Two unequal rooms joined by one door

The hard box 0 < x < 7, 0 < y < 7 has a thin hard wall at x = 5, open for 0 < y < 2. Bound the lowest levels of the continuum −∇².

Bounds, including those on the lowest level's shift, are rounded outwards (lower ones down, upper ones up). Gaps, percentages and the shift come from the printed numbers.

Without the wall, the first levels are 2π²/49 = 0.4028 and 5π²/49 = 1.007. With the door shut, the first is 74π²/1225 = 0.5962047. At energy E, the mode sin qy with q = mπ/7 has κ = √(q² − E), and with unit value at the wall and zero at both ends, its slope drops there by D = κ(coth 5κ + coth 2κ).

Weinstein's method lowers the levels by relaxing ψ = 0 on the wall to the single condition ∫gψ dy = 0. Take g = 4 on (2, 2.25) and 1 on (2.25, 7), so that G = ∫g sin qy dy = [4 cos(2q) − 3 cos(9q/4) − cos(7q)]/q. At E = 0.58:

m | κ | D | G | G²/D ≤
1 | 0.615288i | −9.213 | 4.229 | −1.941
2 | 0.4751 | 1.1255 | −0.6556 | 0.382
3 | 1.110 | 2.247 | 0.280 | 0.035
4 | 1.62565 | 3.2562 | −1.5226 | 0.712
5 | 2.111 | 4.223 | −0.393 | 0.037
6 | 2.583 | 5.166 | −0.531 | 0.055
7 | 3.048 | 6.096 | 0.916 | 0.138
8 | 3.5087 | 7.017 | 0.602 | 0.052
9 | 3.9667 | 7.933 | 0.728 | 0.067
10 | 4.423 | 8.846 | −0.503 | 0.029

The later terms add at most 0.388, for a total of at most −0.046. A negative total means that the constraint removes the one level below E, so λ₁ ≥ 0.58. From above, let ψ solve −∇²ψ = Eψ in each room. Across the door it is piecewise linear, with 0 at the ends and 5 at 1 and 6 at 1.5. Its transform is F = [3 sin(q) + 14 sin(3q/2) − 12 sin(2q)]/q². At E = 0.59:

m | κ | D | F | F²D ≤
1 | 0.6233615i | −24.94 | 3.220 | −258.5
2 | 0.4644 | 1.110 | 5.331 | 31.6
3 | 1.1058 | 2.2385 | 5.6994 | 72.8
4 | 1.6226 | 3.250 | 4.408 | 63.2
5 | 2.1084 | 4.218 | 2.170 | 19.9
6 | 2.581 | 5.162 | −0.036 | 0.1
7 | 3.04624 | 6.093 | −1.418 | 12.3
8 | 3.5073 | 7.015 | −1.678 | 19.8
9 | 3.9655 | 7.931 | −1.052 | 8.8
10 | 4.422 | 8.844 | −0.102 | 0.1

The later terms add at most 24.6, for a total of at most −5.3. This has the sign of ∫|∇ψ|² − Eψ², so λ₁ ≤ 0.59. With several functions of each kind the sums become matrices, whose negative eigenvalues count the levels. The first row below starts afresh, with a constant g on each piece of wall and a single hat function in each door, and later rows subdivide these, most finely near the wall's tips.

functions g, ψ | λ₁ | λ₂ | λ₃ | λ₄ | λ₁'s gap/shift | time
1, 1 | 0.572 to 0.592 | 1.00 to 1.19 | 1.49 to 1.75 | 1.83 to 2.13 | 269% | 0.1 s
4, 3 | 0.5869 to 0.5893 | 1.164 to 1.177 | 1.706 to 1.724 | 2.041 to 2.087 | 32% | 0.1 s
8, 6 | 0.58849 to 0.58889 | 1.172 to 1.175 | 1.715 to 1.720 | 2.070 to 2.078 | 5.4% | 0.2 s
16, 13 | 0.588732 to 0.588773 | 1.174 to 1.175 | 1.717 to 1.718 | 2.073 to 2.075 | 0.55% | 0.2 s

The shift of λ₁ from the shut room is 0.007431 to 0.007473, and the table divides by the first. That is 3.8% of what removing the wall would give, with 29% of it open.